N-representability conditions along a potential curve: starting from 7 electrons in 6 orbitals of the radical C[As]C with its C1–As and As–C3 bonds stretched to 2.70 Å

We compare three geometries.
A. The radical C₂H₆As (SMILES C[As]C, with its heavy atoms numbered from the left), with its C1–As and As–C3 bonds stretched from 1.98 to 2.70 Å.
B. The radical C₂H₆As, with its C1–As and As–C3 bonds stretched from 1.98 to 3.90 Å.
C. The radical C₂H₆As, with its C1–As and As–C3 bonds stretched from 1.98 to 4.75 Å.

We keep 7 electrons in 6 localized ROHF/def2-SVP orbitals of the doublet, and freeze the other 44. Filled in the mean field: 1 = σ(C1–As), 2 = σ(As–C3), 3 = s(As). Half filled: 4 = p(As). Empty: 5 = σ*(C1–As), 6 = σ*(As–C3).

H = Σ h_pq E_pq + ½ Σ (pq|rs)(E_pq E_rs − δ_qr E_ps), where E_pq = a_p†a_q + b_p†b_q, and a and b annihilate up and down electrons. Our bounds are for this finite model, defined by these rounded integrals, with h_pq = h_qp, (pq|rs) = (qp|rs) = (rs|pq) and all others zero. Repulsion integrals under 8 were replaced by their mean field. All energies are in millihartree. H leaves out the nuclear repulsion and the frozen electrons' energy, which change with the geometry, so only the gaps can be compared between geometries. Each integral is given at A/B/C.
h11 = −2046/−1641/−1515, h22 = −2046/−1641/−1515, h33 = −2582/−2496/−2446, h44 = −2134/−2009/−1957, h55 = −1840/−1587/−1482, h66 = −1840/−1587/−1482, h12 = −17/−3/0, h13 = −114/−40/−26, h15 = 260/362/415, h16 = −18/0/0, h23 = −114/−40/−26, h25 = 18/0/0, h26 = −260/−362/−415, h35 = 65/36/20, h36 = −65/−36/−20, h56 = −19/2/1
(11|11) = 412/309/283, (11|22) = 225/178/161, (11|33) = 286/262/251, (11|44) = 275/241/228, (11|55) = 386/320/300, (11|66) = 229/178/160, (22|22) = 412/309/283, (22|33) = 286/262/251, (22|44) = 275/241/228, (22|55) = 229/178/160, (22|66) = 386/320/300, (33|33) = 469/454/451, (33|44) = 398/402/400, (33|55) = 306/266/250, (33|66) = 306/266/250, (44|44) = 394/397/396, (44|55) = 283/242/226, (44|66) = 283/242/226, (55|55) = 394/349/329, (55|66) = 235/178/158, (66|66) = 394/349/329
(13|13) = 29/37/39, (14|14) = 12/11/11, (15|15) = 127/149/167, (23|23) = 29/37/39, (24|24) = 12/11/11, (26|26) = 127/149/167, (34|34) = 84/87/87, (35|35) = 44/42/41, (36|36) = 44/42/41, (45|45) = 14/11/11, (46|46) = 14/11/11, (56|56) = 9/0/0
(11|13) = 34/17/9, (11|15) = 53/39/38, (11|25) = −9/0/0, (11|26) = 49/56/62, (11|35) = −41/−18/−10, (22|15) = −49/−56/−62, (22|16) = 9/0/0, (22|23) = 34/17/9, (22|26) = −53/−39/−38, (22|36) = 41/18/10, (33|13) = −9/−8/0, (33|15) = −92/−118/−132, (33|23) = −9/−8/0, (33|26) = 92/118/132, (33|35) = 12/0/0, (33|36) = −12/0/0, (33|56) = 10/0/0, (44|15) = −72/−97/−110, (44|26) = 72/97/110, (55|13) = 18/11/0, (55|15) = 56/62/63, (55|26) = 52/57/61, (55|35) = −25/−13/−8, (66|15) = −52/−57/−61, (66|23) = 18/11/0, (66|26) = −56/−62/−63, (66|36) = 25/13/8
(13|35) = −35/−39/−40, (14|45) = −12/−11/−11, (15|26) = −22/−35/−44, (15|35) = −8/0/0, (23|36) = 35/39/40, (24|46) = 12/11/11, (26|36) = −8/0/0, (34|45) = −8/0/0, (34|46) = 8/0/0

We want one set of conditions that bounds the energy E of the lowest doublet well at all three geometries. Which are needed where? The variational 2-RDM (two-electron reduced density matrix) lower bound, or bootstrap, is a semidefinite program. Its unknowns are the one- and two-body moments (expectation values), and it minimizes ⟨H⟩ under conditions that the true state meets. The moments that it finds, the minimizer, need not be those of any state. They can be taken real, and averaged over spin rotations and the changes of orbitals' signs that leave H unchanged. For an open shell, averaging over rotations makes the program smaller but the bound weaker. We start with the sum rules ⟨N⟩ = 7, ⟨E_pq N⟩ = 7⟨E_pq⟩ and ⟨S²⟩ = ¾, and with ⟨O†O⟩ ≥ 0 for every O that removes two electrons (the P condition), adds two (Q) or moves one (G). At each step we try further conditions, going on to larger ones, up to a limit, if none gains much. We shortlist them by their results, and from that list keep the cheapest that lowers the largest gap at least half as much as the best.

For orbital 1, say, α1 = a1†a1, β1 = b1†b1, α1′ = 1 − α1, n1 = E11, m1 = 2 − n1, q1 = n1 − 1, S1 is its spin, and z1, s1 and d1 project on zero, single and double occupation. Numbers are computed in floating point unless they are called proved. Proved bounds are rounded outwards. Unproved energies and gains can be off by 1 in their last digit, as we round them so that they add up. Working uses the printed numbers, an expectation value given without working uses the unrounded moments, and a 0 may be a small number rounded.

The upper bounds come from trial states. Their main configurations are given as the number of electrons in each orbital, with their weights rounded down.
At A, the lowest doublet eigenvector is at −9403.898, with 222100 84.6%, 022120 5.7%, 202102 5.7%, 122110 1.1%, 212101 1.1%, 002122 0.42%.
At B, the lowest doublet eigenvector is at −8374.140, with 222100 36.1%, 022120 13.8%, 202102 13.8%, 122110 9.4%, 212101 9.4%, 002122 5.3%.
At C, the lowest doublet eigenvector is at −8070.155, with 222100 21.4%, 022120 12.7%, 202102 12.7%, 112111 12.5%, 122110 10.0%, 212101 10.0%.

Step 1. P, Q and G leave gaps of 7.215, 4.651 and 1.753.

We look at A. We show a few of the moments, rounded, in units of 10⁻⁴. We mostly pick ones that differ a lot from the trial state's, or that a test below depends on.
moment | meaning | trial state | minimizer
m1n6 | holes in σ(C1–As) times electrons in σ*(As–C3) | 231 | 1112
m2n6 | holes in σ(As–C3) times electrons in σ*(As–C3) | 2705 | 3016
n5n6 | electrons in σ*(C1–As) times electrons in σ*(As–C3) | 238 | 1238
E51 | an electron from σ(C1–As) to σ*(C1–As) | 56 | 85
E42E64 | electrons from σ(As–C3) to p(As) and from p(As) to σ*(As–C3) | −1631 | −2563
E51E62 | electrons from σ(C1–As) to σ*(C1–As) and from σ(As–C3) to σ*(As–C3) | 576 | 1378
E62E15 | electrons from σ(As–C3) to σ*(As–C3) and from σ*(C1–As) to σ(C1–As) | −282 | −689
Against the trial state, the minimizer changes the terms of H that move no electrons by +9.91. Among the others, it saves most on moving two electrons from σ(C1–As) and σ(As–C3) to σ*(C1–As) and σ*(As–C3) (−3.53), then an electron from σ(C1–As) to σ*(C1–As) (−3.08), then an electron from σ(As–C3) to σ*(As–C3) (−3.08).

To find the numbered tests, we scan thousands of simple inequalities at the minimizer, and pick a few that it breaks, favouring short ones with a large estimated gain.

Erdahl's T2 condition is ⟨O†O + OO†⟩ ≥ 0 for any sum O of products of a creator followed by two annihilators. The three-body terms cancel. T2′ extends T2 by letting each of its two squares add its own single annihilators, on any of the same orbitals, to O.
(1) This tests the amplitude for moving two electrons from σ(As–C3) and σ*(C1–As) to σ(C1–As) and σ*(As–C3) with the T2′ operators u = E62a6, v = β2′a2 and w = E51a6, writing (u,v) for ⟨u†v + vu†⟩.
(u,u) = ⟨n6 − d6 − 2 S2·S6⟩ = 1610 − 773 − 2(25) = 787
(v,v) = ⟨α2β2′ + α2′β2′⟩ = ⟨½ m2⟩ = ½(1583) = 791.5
(w,w) = ⟨n6 + ½ m1n5 − ½ m1n6 − ½ n5n6 − 2 S1·S5⟩ = 1610 + ½(3016) − ½(1112) − ½(1238) − 2(25) = 1893
(u,v) = ⟨−¼ m2n6 − S2·S6⟩ = −¼(3016) − 25 = −779
(u,w) = ⟨E62E15⟩ = −689
(v,w) = 0
For O = 4u + 4v + w, (O,O) = 16(787) + 16(791.5) + 1893 + 32(−779) + 8(−689) + 8(0) = −3291, which is impossible. The trial state gives 1333. Mixing in 3291/4624 ≈ 71% of the trial state would repair it, so alone it can close at most that much of the gap.

T1 is like T2, but for products of three annihilators.
(2) This tests the amplitude for moving an electron from σ(As–C3) to σ*(As–C3) with the T1 operators u = a2b4a6, v = a2b2a4 and w = a4a6b6.
(u,u) = ⟨α2β4α6 + α2′β4′α6′⟩ = ⟨¼ m2 + ¼ n6 − ¼ m2q4 − ¼ m2n6 + ¼ q4n6 − ⅓ S2·S4 + ⅓ S2·S6 − ⅓ S4·S6⟩ = ¼(1583) + ¼(1610) − ¼(20) − ¼(3016) + ¼(−21) − ⅓(−3) + ⅓(25) − ⅓(−5) = 45
(v,v) = ⟨α2β2α4 + α2′β2′α4′⟩ = ⟨½ − ½ m2 + ½ q4 + z2 − ½ m2q4⟩ = 5000 − ½(1583) + ½(121) + 701 − ½(20) = 4960
(w,w) = ⟨α4α6β6 + α4′α6′β6′⟩ = ⟨½ − ½ q4 − ½ n6 + d6 + ½ q4n6⟩ = 5000 − ½(121) − ½(1610) + 773 + ½(−21) = 4897
(u,v) = ⟨a6†b4†b2a4⟩ = ⟨⅙ E62 + ⅙ E62q4 + ⅓ E42E64⟩ = ⅙(−85) + ⅙(−17) + ⅓(−2563) ≈ −871
(u,w) = ⟨−a4†b6†b4a2⟩ = ⟨−⅙ E62 − ⅙ E62q4 − ⅓ E42E64⟩ = −⅙(−85) − ⅙(−17) − ⅓(−2563) ≈ 871
(v,w) = ⟨a6†b6†b2a2⟩ = ⟨½ E62²⟩ = ½(−4902) = −2451
For O = 9u + v − w, (O,O) = 81(45) + 4960 + 4897 + 18(−871) − 18(871) − 2(−2451) = −12952, which is impossible. The trial state gives 2755. So alone it can close at most 12952/15707 ≈ 82% of the gap.

We look at B.
moment | meaning | trial state | minimizer
m1m2 | holes in σ(C1–As) times holes in σ(As–C3) | 4039 | 1037
m1n6 | holes in σ(C1–As) times electrons in σ*(As–C3) | 4054 | 1069
S1·S4 | spin correlation of σ(C1–As) and p(As) | −488 | −11
S4·S5 | spin correlation of p(As) and σ*(C1–As) | −816 | −317
E51² | a pair from σ(C1–As) to σ*(C1–As) | −7380 | −8779
Against the trial state, the minimizer changes the terms of H that move no electrons by +36.80. Among the others, it saves most on moving a pair from σ(C1–As) to σ*(C1–As) (−20.84), then a pair from σ(As–C3) to σ*(As–C3) (−20.84), then two electrons from σ(C1–As) and σ(As–C3) to σ*(C1–As) and σ*(As–C3) (−8.24).

(3) This tests the amplitude for moving an electron from σ(C1–As) to σ*(C1–As) with the T1 operators u = a1b4a5, v = a1b1a4 and w = a4a5b5.
(u,u) = ⟨α1β4α5 + α1′β4′α5′⟩ = ⟨¼ m1 + ¼ n5 − ¼ m1q4 − ¼ m1n5 + ¼ q4n5 − ⅓ S1·S4 + ⅓ S1·S5 − ⅓ S4·S5⟩ = 175
(v,v) = ⟨α1β1α4 + α1′β1′α4′⟩ = ⟨½ − ½ m1 + ½ q4 + z1 − ½ m1q4⟩ = 4891
(w,w) = ⟨α4α5β5 + α4′α5′β5′⟩ = ⟨½ − ½ q4 − ½ n5 + d5 + ½ q4n5⟩ = 4875
(u,v) = ⟨a5†b4†b1a4⟩ = ⟨⅙ E51 + ⅙ E51q4 + ⅓ E41E54⟩ = 1624
(u,w) = ⟨−a4†b5†b4a1⟩ = ⟨−⅙ E51 − ⅙ E51q4 − ⅓ E41E54⟩ = −1624
(v,w) = ⟨a5†b5†b1a1⟩ = ⟨½ E51²⟩ = −4390
For O = 4u − v + w, (O,O) = 16(175) + 4891 + 4875 − 8(1624) + 8(−1624) − 2(−4390) = −4638, which is impossible. The trial state gives 968.

We look at C.
moment | meaning | trial state | minimizer
q1q6 | excess electrons in σ(C1–As) times excess electrons in σ*(As–C3) | −361 | −8039
q2q6 | excess electrons in σ(As–C3) times excess electrons in σ*(As–C3) | −7094 | −9750
q5q6 | excess electrons in σ*(C1–As) times excess electrons in σ*(As–C3) | 357 | 8075
S4·S6 | spin correlation of p(As) and σ*(As–C3) | −1014 | −289
E51² | a pair from σ(C1–As) to σ*(C1–As) | −6869 | −9437
Against the trial state, the minimizer changes the terms of H that move no electrons by +79.71. Among the others, it saves most on moving a pair from σ(C1–As) to σ*(C1–As) (−42.90), then a pair from σ(As–C3) to σ*(As–C3) (−42.90).

(4) This tests the amplitude for moving an electron from σ(As–C3) to σ*(As–C3) with the T1 operators u = a2b4a6, v = a2b2a4 and w = a4a6b6.
(u,u) = ⟨α2β4α6 + α2′β4′α6′⟩ = ⟨¼ + ¼ q2q4 + ¼ q2q6 + ¼ q4q6 − ⅓ S2·S4 + ⅓ S2·S6 − ⅓ S4·S6⟩ = 173
(v,v) = ⟨α2β2α4 + α2′β2′α4′⟩ = ⟨½ − ½ s2 + ½ q2q4⟩ = 4891
(w,w) = ⟨α4α6β6 + α4′α6′β6′⟩ = ⟨½ − ½ s6 + ½ q4q6⟩ = 4873
(u,v) = ⟨a6†b4†b2a4⟩ = ⟨⅙ E62 + ⅙ E62q4 + ⅓ E42E64⟩ = −1716
(u,w) = ⟨−a4†b6†b4a2⟩ = ⟨−⅙ E62 − ⅙ E62q4 − ⅓ E42E64⟩ = 1716
(v,w) = ⟨a6†b6†b2a2⟩ = ⟨½ E62²⟩ = −4719
For O = 4u + v − w, (O,O) = 16(173) + 4891 + 4873 + 8(−1716) − 8(1716) − 2(−4719) = −5486, which is impossible. The trial state gives 3154.

Braces limit O to some orbitals. Three sets in braces give the orbitals for each of O's three factors. Doublet or quartet limits O to that spin. We can ask that a few orbitals have a positive reduced density matrix, with only the electron numbers and spins that the other orbitals can complete. Its higher moments are new unknowns, shared with any other condition on those orbitals.
A condition's cost is its number of Lagrange multipliers: one for an equation or inequality, and r(r + 1)/2 for each spin block with r rows, which makes 2034 for P, Q and G. Its gain is the rise in the bound when we add it and solve again.
To search for good orbitals for a type of condition, we estimate the gains of many choices at one geometry, solve with up to three of the most promising, and list the best at that geometry. Other candidates may just take the orbitals of a numbered test. In all we solve with 23 conditions, and list 12.
condition | cost | gain at A | gain at B | gain at C | largest gap
(2) alone | 1 | 0.877 | 0.276 | 0.042 | 6.338
(1) alone | 1 | 0.486 | 0.000 | 0.062 | 6.729
(1) with any coefficients | 6 | 0.489 | 0.000 | 0.062 | 6.726
quartet T2 on {1,4,5} | 45 | 1.062 | 0.718 | 0.109 | 6.153
(3) for every choice of orbitals | 60 | 0.000 | 1.294 | 0.217 | 7.215
(4) for every choice of orbitals | 60 | 0.000 | 1.294 | 0.217 | 7.215
T2′ on {2,6} | 81 | 0.054 | 0.000 | 0.000 | 7.161
T2′ on {4,5} | 81 | 0.000 | 0.020 | 0.001 | 7.215
T1 on {4}{1,6}{1,2,5,6} | 93 | 1.864 | 2.004 | 0.795 | 5.351
T2 on {1,2,5}†{4}{1,5} | 99 | 1.591 | 1.343 | 0.468 | 5.624
density matrix of {2,4,6} | 104 | 1.726 | 1.418 | 0.304 | 5.489
T2 on {4,6}†{2,5}{1,2,5,6} | 355 | 1.585 | 1.884 | 0.649 | 5.630
We keep quartet T2 on {1,4,5}, and the gaps become 6.153, 3.933 and 1.644.

Step 2. The largest gap is at A.
moment | meaning | trial state | minimizer
d6 | σ*(As–C3) doubly occupied | 667 | 769
m1n6 | holes in σ(C1–As) times electrons in σ*(As–C3) | 231 | 1598
n5n6 | electrons in σ*(C1–As) times electrons in σ*(As–C3) | 238 | 1705
E62 | an electron from σ(As–C3) to σ*(As–C3) | −56 | −84
E42E64 | electrons from σ(As–C3) to p(As) and from p(As) to σ*(As–C3) | −1631 | −2467

(5) The spin of σ(As–C3) can couple to σ*(As–C3) only while that holds one electron, and S2·S6 is −¾ in a singlet and ¼ in a triplet. So S2·S6 ≤ ¼ s6.
⟨¼ s6 − S2·S6⟩ = ¼(79) − 30 = −10.25, which is impossible. The trial state gives 10.1. So alone it can close at most 10.25/20.35 ≈ 50% of the gap.

(6) This tests the amplitude for moving an electron from σ(As–C3) to σ*(As–C3) with the T2 operators u = E46a2, v = E42a2 and w = E46a6.
(u,u) = ⟨½ m2 + ½ n6 + ½ m2q4 − ½ m2n6 − ½ q4n6 − 2 S4·S6⟩ = 85
(v,v) = ⟨½ − ½ m2 − ½ q4 + z2 + ½ m2q4⟩ = 4867
(w,w) = ⟨½ + ½ q4 − ½ n6 + d6 − ½ q4n6⟩ = 4997
(u,v) = ⟨½ E62 − ½ E62m2 + ½ E42E64⟩ = −1288
(u,w) = ⟨−½ E62 + ½ E62n6 − ½ E62q4 − ½ E42E64⟩ = 1309
(v,w) = ⟨½ E62²⟩ = −2461
For O = 5u + v − w, (O,O) = 25(85) + 4867 + 4997 + 10(−1288) − 10(1309) − 2(−2461) = −9059, which is impossible. The trial state gives 3314.

We solve with 14 conditions, and list 8.
condition | cost | gain at A | gain at B | gain at C | largest gap
(5) alone | 1 | 0.035 | 0.000 | 0.000 | 6.118
T2 on {4}†{2,6}{2,6} | 11 | 0.610 | 1.276 | 0.301 | 5.543
(5) for every choice of orbitals | 30 | 0.039 | 0.017 | 0.011 | 6.114
T2′ on {2,6} | 81 | 0.056 | 0.000 | 0.000 | 6.097
T1 on {4}{2,6}{2,3,5,6} | 93 | 1.482 | 1.396 | 0.560 | 4.671
density matrix of {2,4,6} | 104 | 1.488 | 1.369 | 0.331 | 4.665
(6) for every choice of orbitals | 120 | 0.466 | 0.131 | 0.012 | 5.687
T2 on {1,2,3,5,6}†{4}{2,6} | 265 | 1.672 | 1.418 | 0.655 | 4.481
We keep T1 on {4}{2,6}{2,3,5,6}, and the gaps become 4.671, 2.537 and 1.084.

Step 3. The largest gap is at A.
moment | meaning | trial state | minimizer
m1n6 | holes in σ(C1–As) times electrons in σ*(As–C3) | 231 | 1707
n5n6 | electrons in σ*(C1–As) times electrons in σ*(As–C3) | 238 | 1827
S1·S2 | spin correlation of σ(C1–As) and σ(As–C3) | −3 | −117
E63² | a pair from s(As) to σ*(As–C3) | −565 | −1033
E41E54 | electrons from σ(C1–As) to p(As) and from p(As) to σ*(C1–As) | 1631 | 2188

(7) The spin of σ(As–C3) can't pair fully with σ(C1–As), p(As) and σ*(C1–As) at once. They have spin j ≤ 3/2, and its product with a spin ½ is at least −(j + 1)/2. So S2·(S1 + S4 + S5) ≥ −(5/4) s2.
⟨(5/4) s2 + S1·S2 + S2·S4 + S2·S5⟩ = (5/4)(194) + (−117) + (−102) + (−100) = −76.5, which is impossible. The trial state gives 147. So alone it can close at most 76.5/223.5 ≈ 34% of the gap.

(8) This tests the amplitude for moving an electron from σ(C1–As) to σ*(C1–As) with the T1 operators u = a1b4a5, v = a1b1a4 and w = a4a5b5.
(u,u) = ⟨α1β4α5 + α1′β4′α5′⟩ = ⟨¼ m1 + ¼ n5 − ¼ m1q4 − ¼ m1n5 + ¼ q4n5 − ⅓ S1·S4 + ⅓ S1·S5 − ⅓ S4·S5⟩ = 58
(v,v) = ⟨α1β1α4 + α1′β1′α4′⟩ = ⟨½ − ½ m1 + ½ q4 + z1 − ½ m1q4⟩ = 4889
(w,w) = ⟨α4α5β5 + α4′α5′β5′⟩ = ⟨½ − ½ q4 − ½ n5 + d5 + ½ q4n5⟩ = 4866
(u,v) = ⟨a5†b4†b1a4⟩ = ⟨⅙ E51 + ⅙ E51q4 + ⅓ E41E54⟩ = 739
(u,w) = ⟨−a4†b5†b4a1⟩ = ⟨−⅙ E51 − ⅙ E51q4 − ⅓ E41E54⟩ = −739
(v,w) = ⟨a5†b5†b1a1⟩ = ⟨½ E51²⟩ = −2376
For O = 11u − v + w, (O,O) = 121(58) + 4889 + 4866 − 22(739) + 22(−739) − 2(−2376) = −10991, which is impossible. The trial state gives 2291. So alone it can close at most 10991/13282 ≈ 83% of the gap.

We solve with 21 conditions, and list 10.
condition | cost | gain at A | gain at B | gain at C | largest gap
(8) alone | 1 | 0.340 | 0.013 | 0.000 | 4.331
(7) alone | 1 | 0.037 | 0.000 | 0.000 | 4.634
(8) for every choice of orbitals | 60 | 0.340 | 0.013 | 0.000 | 4.331
T2 on {1,5,6}†{4}{1,5} | 99 | 0.658 | 0.506 | 0.157 | 4.013
density matrix of {1,4,5} | 104 | 0.758 | 0.629 | 0.194 | 3.913
T1 on {1,5}{1,3,5}{3,4,5} | 146 | 0.777 | 0.629 | 0.227 | 3.894
quartet T2 on {1,2,4,6} | 300 | 0.383 | 0.044 | 0.013 | 4.288
quartet T2 on {1,2,4,5}†{1,4,5,6}{2,4,5,6} | 820 | 0.497 | 0.092 | 0.056 | 4.174
density matrix of {1,3,4,5} | 846 | 1.533 | 0.782 | 0.280 | 3.138
T1 on {1,3,4,5,6} | 875 | 1.387 | 0.695 | 0.278 | 3.284
We keep T1 on {1,5}{1,3,5}{3,4,5}, and the gaps become 3.894, 1.908 and 0.857.

Step 4. The largest gap is at A.
moment | meaning | trial state | minimizer
m2n5 | holes in σ(As–C3) times electrons in σ*(C1–As) | 231 | 1546
m2n6 | holes in σ(As–C3) times electrons in σ*(As–C3) | 2705 | 2790
n5n6 | electrons in σ*(C1–As) times electrons in σ*(As–C3) | 238 | 1657
S5·S6 | spin correlation of σ*(C1–As) and σ*(As–C3) | −3 | 75
E63² | a pair from s(As) to σ*(As–C3) | −565 | −986

(9) An odd number of electrons in σ(As–C3), p(As) and σ*(As–C3) leaves a net spin. With Y = m2 + q4 − n6 and T = S2 + S4 + S6, Y + 2Tz is odd, so its square is at least 1, and averaging over rotations gives 3Y² + 4T² ≥ 3.
⟨Y²⟩ = ⟨1 + m2 + n6 + 2 z2 − s4 + 2 d6 + 2 m2q4 − 2 m2n6 − 2 q4n6⟩ = 10000 + 1469 + 1546 + 2(651) − 9977 + 2(696) + 2(−51) − 2(2790) − 2(−20) = 90
⟨T²⟩ = ⟨¾ s2 + ¾ s4 + ¾ s6 + 2 S2·S4 + 2 S2·S6 + 2 S4·S6⟩ = ¾(167) + ¾(9977) + ¾(153) + 2(−99) + 2(25) + 2(−101) ≈ 7373
⟨3Y² + 4T² − 3⟩ = 3(90) + 4(7373) − 30000 = −238, which is impossible. The trial state gives 292.

(10) W = 3 S4·S6 − 5 S5·S6 vanishes unless σ*(As–C3) has an unpaired electron. If only orbital 4 has one too, W ≥ −9/4, and if only 5 has, W ≥ −5/4. If both have, W is −½ in the quartet and −3 or 4 in the doublets. So W ≥ −3 s6.
⟨3 s6 + 3 S4·S6 − 5 S5·S6⟩ = 3(153) + 3(−101) − 5(75) = −219, which is impossible. The trial state gives 225. So alone it can close at most 219/444 ≈ 49% of the gap.

We solve with 14 conditions, and list 7.
condition | cost | gain at A | gain at B | gain at C | largest gap
(10) alone | 1 | 0.036 | 0.000 | 0.000 | 3.858
density matrix of {2,4,6} | 104 | 0.270 | 0.030 | 0.008 | 3.624
(10) for every choice of orbitals | 120 | 0.036 | 0.000 | 0.000 | 3.858
T1 on {1,2,5,6} | 220 | 0.641 | 0.271 | 0.244 | 3.253
quartet T2 on {1,2,4,6} | 300 | 0.334 | 0.037 | 0.015 | 3.560
T1 on {1,5,6}{2,3,6}{2,3,5,6} | 616 | 1.022 | 0.315 | 0.278 | 2.872
density matrix of {1,2,5,6} | 846 | 1.649 | 0.765 | 0.379 | 2.245
We keep T1 on {1,5,6}{2,3,6}{2,3,5,6}, and the gaps become 2.872, 1.593 and 0.579.

Step 5. The largest gap is at A.
moment | meaning | trial state | minimizer
m1n6 | holes in σ(C1–As) times electrons in σ*(As–C3) | 231 | 803
m2n5 | holes in σ(As–C3) times electrons in σ*(C1–As) | 231 | 765
n5n6 | electrons in σ*(C1–As) times electrons in σ*(As–C3) | 238 | 837
E62 | an electron from σ(As–C3) to σ*(As–C3) | −56 | −51
E63² | a pair from s(As) to σ*(As–C3) | −565 | −917

We solve with 22 conditions, and list 9.
condition | cost | gain at A | gain at B | gain at C | largest gap
quartet T2 on {1,2,4,6} | 300 | 0.127 | 0.016 | 0.003 | 2.745
T2′ on {1,3,5} | 606 | 0.144 | 0.007 | 0.006 | 2.728
T2 on {1,2,3}†{1,3}{1,2,3,5} | 786 | 0.151 | 0.017 | 0.003 | 2.721
T1 on {2,3,6}{1,2,3,5}{1,2,5,6} | 796 | 0.597 | 0.172 | 0.073 | 2.275
T1 on {2,3,6}{1,2,3,5}{1,3,5,6} | 796 | 0.597 | 0.172 | 0.073 | 2.275
density matrix of {1,4,5,6} | 846 | 0.342 | 0.480 | 0.206 | 2.530
T1 on {1,2,3,5,6} | 875 | 0.775 | 0.195 | 0.081 | 2.097
density matrices of {1,3,4,5} and {2,3,4,6} | 1692 | 1.394 | 0.473 | 0.198 | 1.478
T2 on {2,3,5,6}†{2,4}{3,4,5,6} | 2236 | 0.333 | 0.070 | 0.023 | 2.539
We keep T1 on {1,2,3,5,6}, and the gaps become 2.097, 1.398 and 0.498.

Step 6. The largest gap is at A.
moment | meaning | trial state | minimizer
m2n5 | holes in σ(As–C3) times electrons in σ*(C1–As) | 231 | 650
m2q4 | holes in σ(As–C3) times excess electrons in p(As) | 0 | −18
n5n6 | electrons in σ*(C1–As) times electrons in σ*(As–C3) | 238 | 682
S3·S4 | spin correlation of s(As) and p(As) | 7 | 20
E63² | a pair from s(As) to σ*(As–C3) | −565 | −802

(11) The spin of p(As) can couple to s(As) only while that holds one electron. So S3·S4 ≤ ¼ s3.
⟨¼ s3 − S3·S4⟩ = ¼(65) − 20 = −3.75, which is impossible. The trial state gives 9.9.

(12) This tests the amplitude for moving two electrons from σ(As–C3) and s(As) to p(As) with the T2′ operators u = E24a4 and v = q4a3.
(u,u) = ⟨½ − ½ q4 − ½ s4 + ½ m2q4⟩ = 5000 − ½(−3) − ½(9994) + ½(−18) = −4.5, which is already impossible
(v,v) = ⟨1 − s4⟩ = 10000 − 9994 = 6
(u,v) = ⟨−E42E43⟩ = −7
For O = 2u + v, (O,O) = 4(−4.5) + 6 + 4(−7) = −40, which is impossible. The trial state gives 0.

We solve with 22 conditions, and list 11. From a long list like this one we also drop some at random, but never the best of all at that geometry.
condition | cost | gain at A | gain at B | gain at C | largest gap
(12) alone | 1 | 0.010 | 0.000 | 0.000 | 2.087
density matrix of {3,4} | 15 | 0.007 | 0.011 | 0.000 | 2.090
(11) for every choice of orbitals | 30 | 0.006 | 0.011 | 0.000 | 2.091
(12) for every choice of orbitals | 120 | 0.011 | 0.001 | 0.000 | 2.086
T2 on {2,3,6}†{4}{1,2,3,5,6} | 585 | 0.329 | 0.216 | 0.175 | 1.768
T2′ on {2,4,6} | 606 | 0.066 | 0.039 | 0.001 | 2.031
density matrix of {2,3,4,6} | 846 | 0.526 | 0.225 | 0.081 | 1.571
quartet T2 on {1,2,3,4,6} | 1275 | 0.265 | 0.028 | 0.007 | 1.832
T2 on {1,2,5,6}†{1,4}{2,4,5,6} | 2236 | 0.242 | 0.442 | 0.196 | 1.855
all of T1 | 2695 | 0.171 | 0.214 | 0.186 | 1.926
T2′ on {2,3,4,6} | 2928 | 0.330 | 0.093 | 0.038 | 1.767
We keep T2 on {2,3,6}†{4}{1,2,3,5,6}, and the gaps become 1.768, 1.182 and 0.323.

The non-parallelity error, the largest gap less the smallest, has gone from 5.462 to 1.445. For comparison, P, Q and G would leave 1.979, 1.188 and 0.312 with all of T1 at a cost of 2695, or 0.156, 0.343 and 0.084 with all of T2′ at a cost of 30201.

For the member of the multiplet with Sz = S, which S₊ annihilates, instead of the average over rotations, P, Q and G alone would cost 5772 and leave an energy gap of 2.481 at A, 2.499 at B and 1.091 at C.

For the conditions that we kept, the Lagrange multipliers write H as a constant plus terms with nonnegative expectation values (a sum-of-squares certificate, too long to print). Rounding them and the trial states, checking in exact arithmetic and rounding the result outwards proves −9405.666 ≤ E(A) ≤ −9403.897, −8375.323 ≤ E(B) ≤ −8374.139 and −8070.479 ≤ E(C) ≤ −8070.155.
Evaluating the certificate in the trial state shows where the remaining gap at A is, rounded so as to add up: 0.017 in P, 0.233 in Q, 0.666 in G, 0.051 in quartet T2 on {1,4,5}, 0.009 in T1 on {4}{2,6}{2,3,5,6}, 0.065 in T1 on {1,5}{1,3,5}{3,4,5}, 0.045 in T1 on {1,5,6}{2,3,6}{2,3,5,6}, 0.445 in T1 on {1,2,3,5,6} and 0.237 in T2 on {2,3,6}†{4}{1,2,3,5,6}.